Hydrogen in a spherical cavity with a screening cloud: local-energy bounds

In atomic units, H = −½∇² − 1/r + 1.5 − ½r² acts in the 3D continuum region r < 1, with ψ = 0 at r = 1. The terms after the first two are the potential of a uniform cloud of charge −1 that fills the ball. Bound E, the second level with ℓ = 0, from both sides. Levels are counted within that sector.

Bounds, including intermediate ones, are rounded outwards (lower ones down, upper ones up). Gaps and shortfalls come from the printed numbers.

The terms 1.5 − ½r² are at least 1. Removing the wall at r = 1 lowers every level, to the Coulomb level n = 2, so E ≥ −1²/(2·2²) + 1 = 0.8750. A share 0.16 of the kinetic energy holds −1/r above its level n = 1, −0.5/0.16. The other 0.84 sees the empty cavity, whose second level exceeds 19.73, so E ≥ 0.84·19.73 − 0.5/0.16 + 1 ≥ 14.44. The tangent 1/r ≤ (3/32)/r² + 8/3 turns the empty cavity's Bessel order 1/2 into 1/4. That function's second positive zero exceeds 5.906, so E ≥ 5.906²/2 − 8/3 + 1 ≥ 15.77.

Put r = x and write the radial function as f(x). On 0 < x < 1,
  Hf = [−x f″ − 2f′ − (2 − 3x + x³)f]/(2x).
The boundary condition is f(1) = 0. Any such f with one simple node and a bounded local energy e = Hf/f is the second eigenfunction of H − e, with eigenvalue 0, so E lies between the extremes of e. The node is put at x = 11/23. For e to stay finite, f needs f′(0) = −f(0) (the cusp), f″(1) = −2f′(1) and f″(11/23) = −(46/11)f′(11/23).

The simplest choice is f = 621577 − 621577x − 4407414x² + 8178494x³ − 4267811x⁴ + 496731x⁵ = (1 − x)(11 − 23x)(56507 + 118151x − 153631x² + 21597x³). Then e = (2686579 + 13805x − 560594x² − 53360x³ + 153631x⁴ − 21597x⁵)/(113014 + 236302x − 307262x² + 43194x³), which is least near x = 0.49 and greatest at x = 1, so 15.9 ≤ E ≤ 7703/296.

Degree 6 allows:
  f = (1 − x)(11 − 23x)(605 + 1265x + 28x² − 3283x³ + 1817x⁴) = 6655 − 6655x − 28787x² − 7970x³ + 132253x⁴ − 137287x⁵ + 41791x⁶,
  f′ = −6655 − 57574x − 23910x² + 529012x³ − 686435x⁴ + 250746x⁵,
  f″ = −57574 − 47820x + 1587036x² − 2745740x³ + 1253730x⁴,
  2x·Hf = 205997x + 133249x² − 2722136x³ + 3836849x⁴ − 1055102x⁵ − 487473x⁶ − 6880x⁷ + 137287x⁸ − 41791x⁹,
  e = (18727 + 69997x − 70269x² − 14748x³ + 5423x⁴ + 3283x⁵ − 1817x⁶)/(1210 + 2530x + 56x² − 6566x³ + 3634x⁴).
Expand both polynomials in x^j(1 − x)^(6 − j):
j | numerator | denominator | ratio
0 | 18727 | 1210 | 15.48
1 | 182359 | 9790 | 18.63
2 | 560621 | 30856 | 18.17
3 | 778686 | 43158 | 18.04
4 | 520440 | 27722 | 18.77
5 | 151156 | 7704 | 19.62
6 | 10596 | 864 | 12.26
The denominators are positive, so f has no other zero and e is a weighted mean of the ratios. Rows 6 and 5, rounded outwards, prove 12.26 ≤ E ≤ 19.63.

Degree 8 does better:
  f = (1 − x)(11 − 23x)(1573 + 3289x − 1135x² − 4956x³ − 79x⁴ + 3955x⁵ − 1495x⁶) = 17303 − 17303x − 88132x² + 59721x³ + 141530x⁴ − 67797x⁵ − 152732x⁶ + 141795x⁷ − 34385x⁸,
  f′ = −17303 − 176264x + 179163x² + 566120x³ − 338985x⁴ − 916392x⁵ + 992565x⁶ − 275080x⁷,
  f″ = −176264 + 358326x + 1698360x² − 1355940x³ − 4581960x⁴ + 5955390x⁵ − 1925560x⁶,
  2x·Hf = 615307x − 592297x² − 3231741x³ + 1947316x⁴ + 7063060x⁵ − 7898168x⁶ + 1592404x⁷ + 561952x⁸ + 49577x⁹ − 141795x¹⁰ + 34385x¹¹,
  e = (55937 + 119051x − 42778x² − 204119x³ + 100628x⁴ + 19811x⁵ − 4406x⁶ − 3955x⁷ + 1495x⁸)/(3146 + 6578x − 2270x² − 9912x³ − 158x⁴ + 7910x⁵ − 2990x⁶).
Expand both polynomials in x^j(1 − x)^(8 − j):
j | numerator | denominator | ratio
0 | 55937 | 3146 | 17.780
1 | 566547 | 31746 | 17.846
2 | 2356815 | 131864 | 17.873
3 | 5171756 | 290782 | 17.786
4 | 6520738 | 366682 | 17.783
5 | 4824830 | 269164 | 17.925
6 | 2042242 | 112848 | 18.097
7 | 452768 | 25152 | 18.001
8 | 41664 | 2304 | 18.083
Rows 0 and 6, rounded outwards, prove 17.780 ≤ E ≤ 18.098.

The next level in the sector is Δ ≈ 24.3 higher. Polynomials that share a numerical solution's node, near x = 0.4773, are fitted to flatten e about its energy. Checked exactly, they give:
degree | lower | upper | gap/Δ | seconds
7 | 17.62 | 18.14 | 0.021 | 0.01
9 | 17.898 | 17.916 | 7.4e-4 | 0.02
11 | 17.90759 | 17.90788 | 1.2e-5 | 0.02
13 | 17.9077450 | 17.9077483 | 1.4e-7 | 0.04

At E ≈ 17.91 the eigenfunction's series begins 1 − x − 5.14x² + 3.59x³ + 8.02x⁴ − 4.43x⁵, and f/17303 begins 1 − x − 5.09x² + 3.45x³ + 8.18x⁴ − 3.92x⁵. The printed f of degree 8 has ⟨r⟩ ≈ 0.5022, against 0.5026 for the eigenfunction (both uncertified). Its bounds are 0.013 Δ apart, while its mean energy is only 2.3e-6 Δ below E (from unrounded values). With the node held at 11/23, the fit of degree 13 gives only 17.80 ≤ E ≤ 18.00, a gap of 0.0082 Δ. The comparison bounds fall short of the best upper bound by 0.70 Δ (free atom), 0.14 Δ (shared kinetic energy) and 0.088 Δ (inverse-square tangent).

Local-energy bounds on the lowest level at four values of ℓ:
ℓ | lower | upper
0 | 3.746 | 3.747
1 | 9.540 | 9.541
2 | 16.250 | 16.251
3 | 24.153 | 24.154
So E lies above the lowest levels of ℓ = 0, 1 and 2, and below every level of ℓ = 3.